Young-diagram inequalities for the SU(3) period-three chain

For each n ∈ ℤ, the sites aₙ, bₙ and cₙ have three states (colours), P swaps two sites, and

H = Σₙ [4 P(aₙ, bₙ) + 8 P(bₙ, cₙ) + P(cₙ, aₙ₊₁)].

Bound the ground-state energy per cell, e, in exact rationals.

Bounds and percentage ranges are rounded outwards (lower ends down, upper ends up), but values after ≈ are rounded to the nearest. The gap and percentages come from the printed bounds.

Averaged over n, let x = ⟨P(aₙ, bₙ)⟩, y = ⟨P(bₙ, cₙ)⟩ and z = ⟨P(cₙ, aₙ₊₁)⟩, so that e = 4x + 8y + z. A block here is two groups of sites, with one coupling inside each and one between them. The sum P(A) of all swaps in a group equals Σ(column − row) over the boxes of its Young diagram, which has at most three rows and is written by row lengths. The swaps across are P(A; B) = P(A ∪ B) − P(A) − P(B), and α⊗β → γ gives the diagrams of A, B and A ∪ B. A block's lowest level is a linear inequality on the means, and a linear program combines these.

Single bonds give x ≥ −1, y ≥ −1 and z ≥ −1, so e ≥ −4 − 8 − 1 = −13. Such blocks of three, four, five or six gain nothing in x, y and z alone.

Bring in the uncoupled p = ⟨P(aₙ, cₙ)⟩, which must cancel in the end:
- 2P(a₁, c₁; b₁) − P(a₁, c₁) is least for [11]⊗[1] → [111], at 2(−3 + 1) − (−1) = −3, tied with [2]⊗[1] → [21], so 2x + 2y − p ≥ −3.
- P(a₁, b₁, a₂; c₁) is least for [21]⊗[1] → [211], at −2 − 0 = −2, so y + z + p ≥ −2.
Then e = 2x + (2x + 2y − p) + 5y + (y + z + p) ≥ −2 − 3 − 5 − 2 = −12. An optimal point is x = −1, y = −1, z = 0, p = −1.

All two-group blocks of up to six among seven consecutive sites (ordered a₁, b₁, c₁, a₂, …), with 18 unknowns, stay at −12. The uncoupled p was picked with hindsight, by trying subsets of the means in this program's certificate.

From above, take products of antisymmetrized blocks. A swap is −1 inside one, and between blocks its mean is the chance of equal colours. Periods of 1, 2, 3 and 4 cells were searched.
- Single sites, repeated every cell: give colour 1 to a₁, colour 2 to b₁ and colour 3 to c₁. Then x = 0, y = 0 and z = 0, so e ≤ 0.
- Pairs, repeated every cell: antisymmetrize b₁c₁ in colours {1, 2}; give colour 3 to a₁. Then x = 0, y = −1 and z = 0, so e ≤ −8.
- Up to three sites, repeated every cell: antisymmetrize a₁b₁c₁ in a singlet. Then x = −1, y = −1 and z = 1/3, so e ≤ −35/3 ≈ −11.6667.

Numerically, weighted clusters of 9 sites certify e ≥ −11.7334 (0.4 s for the best cluster tried), and a matrix-product state of bond dimension 32 certifies e ≤ −11.7305 (0.9 s). The gap between the rational bounds −12 and −35/3 is 0.3333, about 2.1% of the best upper bound's depth below the infinite-temperature energy of 13/3. By the numerical bounds, the rational lower bound's own error is 79 to 81% of that gap.

The matrix-product state has x = −0.991, y = −0.996, z = 0.202 and p = −0.979 (uncertified). Its excess over −12 is the sum of each inequality's slack times its multiplier:

inequality | slack | multiplier | product
x ≥ −1 | 0.009 | 2 | 0.018
2x + 2y − p ≥ −3 | 0.005 | 1 | 0.005
y ≥ −1 | 0.004 | 5 | 0.020
y + z + p ≥ −2 | 0.227 | 1 | 0.227

These products, from the rounded means, add up to 0.270.